Three qubits on a triangle with ZZ coupling, and one mode with transverse coupling

With Pauli matrices X, Y, Z and an untruncated oscillator a, in units of a's quantum,
H = Z₁ + Z₂ + 2Z₃ − 0.5(Z₁Z₂ + Z₁Z₃ + Z₂Z₃) + a†a + 0.5(X₁ − X₃)(a + a†).
Bound the ground energy E from below, by sums of squares and by constraints on the ground state's moments.

Bounds are rounded outwards (lower ones down, upper ones up). Gaps and percentages come from the printed numbers.

H is real and commutes with Z₂ and Z₁Z₃(−1)^(a†a). A Ritz state with up to 8 quanta gives E ≤ −5.59585974, which is S ≈ 0.0959 below the uncoupled level at −5.500. Dropping the square A†A with A = 0.5(X₁ − X₃) + a leaves −0.5 + Z₁ + Z₂ + 2Z₃ − 0.5(Z₁Z₂ − X₁X₃ + Z₁Z₃ + Z₂Z₃), so E ≥ −6.0312, a gap of 4.5 S.

Any other squares A†A may be dropped too, if what remains acts on the qubits alone. Letting A combine a, a† and qubit operators of the same symmetry gives −5.5971, closing 99.7% of that gap. No single further pair of terms, a Pauli operator times a lowering and a raising operator, gains much.

Pruned and rounded, such a certificate is H = R + Σ Qᵢⱼvᵢ†vⱼ, with Q positive semidefinite and given by its lower triangle:
v = (X₁, iY₁, X₃, iY₃, iZ₂Y₃, a, a†),
Q = [0.667; −0.641, 0.63; −0.509, 0.495, 0.812; 0.312, −0.308, −0.504, 0.495; −0.189, 0.186, 0.295, −0.005, 0.288; 0.303, −0.202, −0.287, 0.137, −0.081, 0.919; 0.197, −0.202, −0.213, 0.137, −0.081, 0, 0.081].
Expanding reproduces H's terms with oscillators, here up to adjoints:
X₁a: 0.303 + 0.197 = 0.5
X₃a: −0.287 − 0.213 = −0.5
a†a: 0.919 + 0.081 = 1
iY₁a: 0.202 − 0.202 = 0
iY₃a: −0.137 + 0.137 = 0
iZ₂Y₃a: 0.081 − 0.081 = 0
What remains is R = −2.973 − 0.282Z₁ + 1.01Z₂ + 0.992Z₃ − 0.5(Z₁Z₂ + Z₁Z₃) + 1.018X₁X₃ + 0.616Y₁Y₃ + 0.09Z₂Z₃ − 0.372Y₁Z₂Y₃, whose lowest eigenvalue gives E ≥ −5.604. This short version closes 98% of the first gap.

Allowing every A that is linear in the oscillator is the same as minimizing ⟨H⟩ over moments of degree 2 with all ⟨A†A⟩ ≥ 0, and gives −5.59585995. An eigenstate also has ⟨[H, O]⟩ = 0.
A ground state has ⟨O†[H, O]⟩ ≥ 0 as well, since O cannot lower its energy. One case limits the fourth moment:
O = a²: ⟨X₁a†²a − X₃a†²a + 2a†²a²⟩ ≤ 0.

In the table O runs over the products whose commutator fits the degree, and ⟨Oᵢ†[H, Oⱼ]⟩ is a positive matrix. A row keeps the bound from a subset of its constraints if that came out higher.
constraints | moments | lower bound | gap/S | time
degree 2: squares | 55 | −5.59585995 | 2.2e-6 | 30 ms
and [H, O] | 55 | −5.59585976* | 2.1e-7 | 30 ms
and O†[H, O] | 55 | −5.59585976* | 2.1e-7 | 0.1 s
degree 4: squares alone | 131 | −5.59585995 | 2.2e-6 | 90 ms
and O†[H, O] for O = a² | 131 | −5.59585977* | 3.1e-7 | 90 ms
and [H, O] | 131 | −5.59585976* | 2.1e-7 | 0.1 s
and O†[H, O] | 131 | −5.59585976* | 2.1e-7 | 0.7 s
*Proved, but the solver was too inaccurate to tell whether these constraints give more.
Squares of degree 4 alone gain nothing, as their quartic terms cannot cancel. The solver's residuals are bounded with the ground state's ‖aᵏψ‖ ≤ 1, which follows from taking those powers for O. Maximizing ⟨H⟩ under the last row's constraints gives E ≤ −5.5958596 with no trial state.

With ⟨H⟩ held below the Ritz bound, the sixth row encloses these moments of the equal mixture of ground states:
moment | first row's optimum (uncertified) | proved
⟨Z₁⟩ | −0.975 | [−0.9747, −0.9746]
⟨Z₂⟩ | −1.000 | [−1.0000, −0.9999]
⟨Z₃⟩ | −0.987 | [−0.9866, −0.9865]
⟨Z₁Z₂⟩ | 0.975 | [0.9746, 0.9747]
⟨Z₁Z₃⟩ | 0.963 | [0.9627, 0.9628]
⟨Z₂Z₃⟩ | 0.987 | [0.9865, 0.9866]
⟨X₁a⟩ | −0.125 | [−0.1247, −0.1246]
⟨X₃a⟩ | 0.092 | [0.0915, 0.0916]
⟨a²⟩ | 0.108 | [0.1081, 0.1082]